A lower bound worked in full for the thioformaldehyde radical cation (H₂CS⁺), (3e, 3o)

The model geometry is planar C2v, with these bond lengths in Å: C–S 1.59; each C–H 1.11. Angle: H1–C–H2 118°. H is the Coulomb Hamiltonian of 3 electrons in the 3 natural orbitals of a ²B₂ CASSCF/cc-pVDZ solution, with 10 inner orbitals (7 a₁, 1 b₁, 2 b₂) kept full.

Orbitals (C2v labels; main atomic weights):
1 (b₁): π(C–S); S 3p 65%, C 2p 34%
2 (b₂): S 3p
3 (b₁): π*(C–S); C 2p 63%, S 3p 34%

With E_pq = Σ_σ a†_pσ a_qσ, and leaving out the constant energy of the nuclei and inner orbitals, H = Σ h_pq E_pq + ½ Σ (pq|rs)(E_pq E_rs − δ_qr E_ps). The integrals below, rounded to whole millihartrees (mEh), define this finite model, whose lower bounds say nothing about the continuum. Those not related to them by permutation symmetry are zero.
h₁₁ = −1529, h₂₂ = −1484, h₃₃ = −1234, h₁₃ = −99
(11|11) = 429, (22|22) = 477, (33|33) = 448, (11|22) = 385, (11|33) = 414, (22|33) = 357
(12|12) = 18, (13|13) = 121, (23|23) = 12
(11|13) = 17, (12|23) = 13, (13|22) = 74, (13|33) = −35

Enclose its lowest doublet energy E by a trial state and a certificate short enough to check.

Energy bounds are rounded outwards (lower ones down, upper ones up), and floors on eigenvalues and the certificate's constant are rounded down. Gaps come from the printed energies.

The determinant Φ with occupations |210⟩ has E₀ = 2h₁₁ + h₂₂ + (11|11) + 2(11|22) − (12|12) = −3361. These orthogonal functions have its spin:
E₃₁²Φ/2, with coupling to Φ (13|13) = 121, lies −2h₁₁ + 2h₃₃ − (11|11) + (33|33) − 2(11|22) + 2(22|33) + (12|12) − (23|23) = 559 above it
E₂₁E₃₂Φ, with squared norm 2 and coupling to Φ −h₁₃ − (11|13) + 2(12|23) − (13|22) = 34
On Φ and these, H − E₀ has the lower triangle [0; 121, 559; 34, 47, 443]. The coefficients 1, −0.2, −0.05 give E ≤ −3361 − 27.3925/1.045 ≤ −3387.21. Full CI, which is numerically exact, gives E ≤ −3387.925, so the correlation energy E₀ − E is 26.925 mEh.

On 3 electrons, H is a sum over pairs of K = (h + h′)/2 + v, where h and h′ act on the pair's two electrons and v is their repulsion. A doublet has on average 1.5 singlet and 1.5 triplet pairs. Each costs at least K's lowest eigenvalue for its spin (the D condition). The normalized pair 11 has 2×(−1529)/2 + 429 = −1100.0, and 12 has (−1529 − 1484)/2 + 385 ± 18. Here are K's blocks, as rounded lower triangles, each with a floor on its eigenvalues that was proved by exact elimination.
Singlet 11, 13, 22, 33: [−1100.0; −46.0, −846.5; 18.0, 18.4, −1007.0; 121.0, −119.5, 12.0, −786.0] ≥ −1142.8
Singlet 12, 23: [−1103.5; 37.5, −990.0] ≥ −1114.8
Triplet 12, 23: [−1139.5; −11.5, −1014.0] ≥ −1140.6
Triplet 13: −1088.5
So E ≥ −1.5×1142.8 − 1.5×1140.6 = −3425.1, a gap of 138% of the correlation energy.

Holes give the Q condition. The full shell has the Fock elements F₁₁ = −1529 + 429 + 2×385 − 18 + 2×414 − 121 = 359, F₂₂ = −1484 + 477 + 2×385 − 18 + 2×357 − 12 = 447, F₃₃ = −1234 + 448 + 2×414 − 121 + 2×357 − 12 = 623 and F₁₃ = 18, and the energy tr(h + F) = −2818. Its 3 holes have −F for h and the same repulsion, and form 1.5 singlet and 1.5 triplet pairs.
Singlet 11, 13, 22, 33: [70.0; 11.3, 44.0; 18.0, 18.4, 30.0; 121.0, −62.2, 12.0, −175.0] ≥ −238.6
Singlet 12, 23: [0; 78.0, −166.0] ≥ −196.9
Triplet 12, 23: [−36.0; −52.0, −190.0] ≥ −206.0
Triplet 13: −198.0
So E ≥ −2818 − 1.5×238.6 − 1.5×206.0 = −3484.9, a gap of 360%.

Subtracting squares first does better. Let γ_pq = ⟨E_pq⟩ and Γ_pq,rs = Σ_στ ⟨a†_pσ a†_qτ a_sτ a_rσ⟩ = Γ_qp,sr = Γ_rs,pq in a real state, so that ⟨H⟩ = Σ h_pq γ_pq + ½ Σ (pr|qs) Γ_pq,rs. ‖B‖² is ⟨B†B⟩ summed over any spin components, P†_pq = a†_p↑a†_q↓ + a†_q↑a†_p↓ (one term if p = q), and σ_pq = a†_p σ a_q with Pauli's matrices.
s₁ = ‖σ₁₃ − 0.21σ₃₁ + 0.15σ₁₁ − 0.1σ₂₂‖² = 0.1998γ₁₁ + 0.03γ₂₂ + 3γ₃₃ + 0.9γ₁₃ − 0.0675Γ₁₁,₁₁ + 0.03Γ₁₂,₁₂ + 0.06Γ₁₂,₂₁ − 2.0882Γ₁₃,₁₃ − 1.0441Γ₁₃,₃₁ − 0.03Γ₂₂,₂₂ − 0.711Γ₁₁,₁₃ + 1.26Γ₁₁,₃₃ + 0.316Γ₁₂,₂₃ + 0.158Γ₁₂,₃₂
s₂ = ‖P†₂₂ + 0.69P†₁₁ + 0.15P†₃₃‖² = 1.4986 − 0.4761γ₁₁ − γ₂₂ − 0.0225γ₃₃ + 0.23805Γ₁₁,₁₁ + 0.5Γ₂₂,₂₂ + 0.01125Γ₃₃,₃₃ + 0.69Γ₁₁,₂₂ + 0.1035Γ₁₁,₃₃ + 0.15Γ₂₂,₃₃
s₃ = ‖σ₁₁ − 0.15σ₁₃ − 0.07σ₂₂ + 0.03σ₃₁‖² = 3.0027γ₁₁ + 0.0147γ₂₂ + 0.0675γ₃₃ − 0.9γ₁₃ − 3Γ₁₁,₁₁ + 0.14Γ₁₂,₁₂ + 0.28Γ₁₂,₂₁ − 0.0468Γ₁₃,₁₃ − 0.0234Γ₁₃,₃₁ − 0.0147Γ₂₂,₂₂ + 0.72Γ₁₁,₁₃ + 0.027Γ₁₁,₃₃ − 0.0336Γ₁₂,₂₃ − 0.0168Γ₁₂,₃₂

In ⟨H⟩ − 82.1s₁ − 24.8s₂ − 1.3s₃, these coefficients change:
constant: −1.4986×24.8 ≥ −37.17
γ₁₁: −1529 − 0.1998×82.1 + 0.4761×24.8 − 3.0027×1.3 ≈ −1537.5
γ₂₂: −1484 − 0.03×82.1 + 24.8 − 0.0147×1.3 ≈ −1461.68
γ₃₃: −1234 − 3×82.1 + 0.0225×24.8 − 0.0675×1.3 ≈ −1479.83
γ₁₃: −198 − 0.9×82.1 + 0.9×1.3 = −270.72
Γ₁₁,₁₁: 214.5 + 0.0675×82.1 − 0.23805×24.8 + 3×1.3 ≈ 218.04
Γ₁₂,₁₂: 385 − 0.03×82.1 − 0.14×1.3 ≈ 382.36
Γ₁₂,₂₁: 18 − 0.06×82.1 − 0.28×1.3 = 12.71
Γ₁₃,₁₃: 414 + 2.0882×82.1 + 0.0468×1.3 ≈ 585.5
Γ₁₃,₃₁: 121 + 1.0441×82.1 + 0.0234×1.3 ≈ 206.75
Γ₂₂,₂₂: 238.5 + 0.03×82.1 − 0.5×24.8 + 0.0147×1.3 ≈ 228.58
Γ₃₃,₃₃: 224 − 0.01125×24.8 ≈ 223.72
Γ₁₁,₁₃: 34 + 0.711×82.1 − 0.72×1.3 ≈ 91.44
Γ₁₁,₂₂: 18 − 0.69×24.8 ≈ 0.89
Γ₁₁,₃₃: 121 − 1.26×82.1 − 0.1035×24.8 − 0.027×1.3 ≈ 14.95
Γ₁₂,₂₃: 26 − 0.316×82.1 + 0.0336×1.3 ≈ 0.1
Γ₁₂,₃₂: 148 − 0.158×82.1 + 0.0168×1.3 ≈ 135.05
Γ₂₂,₃₃: 12 − 0.15×24.8 = 8.28
Sharing each, unrounded, among its equal moments gives new integrals, and a new K.
Singlet 11, 13, 22, 33: [−1101.42; −31.06, −716.41; 0.89, 18.38, −1004.52; 14.95, −145.21, 8.28, −1032.39] ≥ −1104.54
Singlet 12, 23: [−1104.53; −0.10, −1101.76] ≥ −1104.54
Triplet 12, 23: [−1129.95; 0.21, −1125.76] ≥ −1129.97
Triplet 13: at least −1129.92
So E ≥ −37.17 − 1.5×1104.54 − 1.5×1129.97 ≥ −3388.94, a gap of 3.8%, and with the short trial state −3388.94 ≤ E ≤ −3387.21.

What each square buys, with the weights optimized afresh each time:
square | E ≥ with those up to it | E ≥ with all but it
s₁ | −3395.1 | −3412.2
s₂ | −3389.3 | −3395.1
s₃ | −3388.9 | −3389.3

A semidefinite program over all squares of aa, a†a† and a†a (DQG) certifies −3388.428 (a gap of 1.9%, in 0.02 s). Adding T1 and T2′, the sums of two squares of cubic operators whose three-electron terms cancel, gives −3387.926 (exact but for rounding).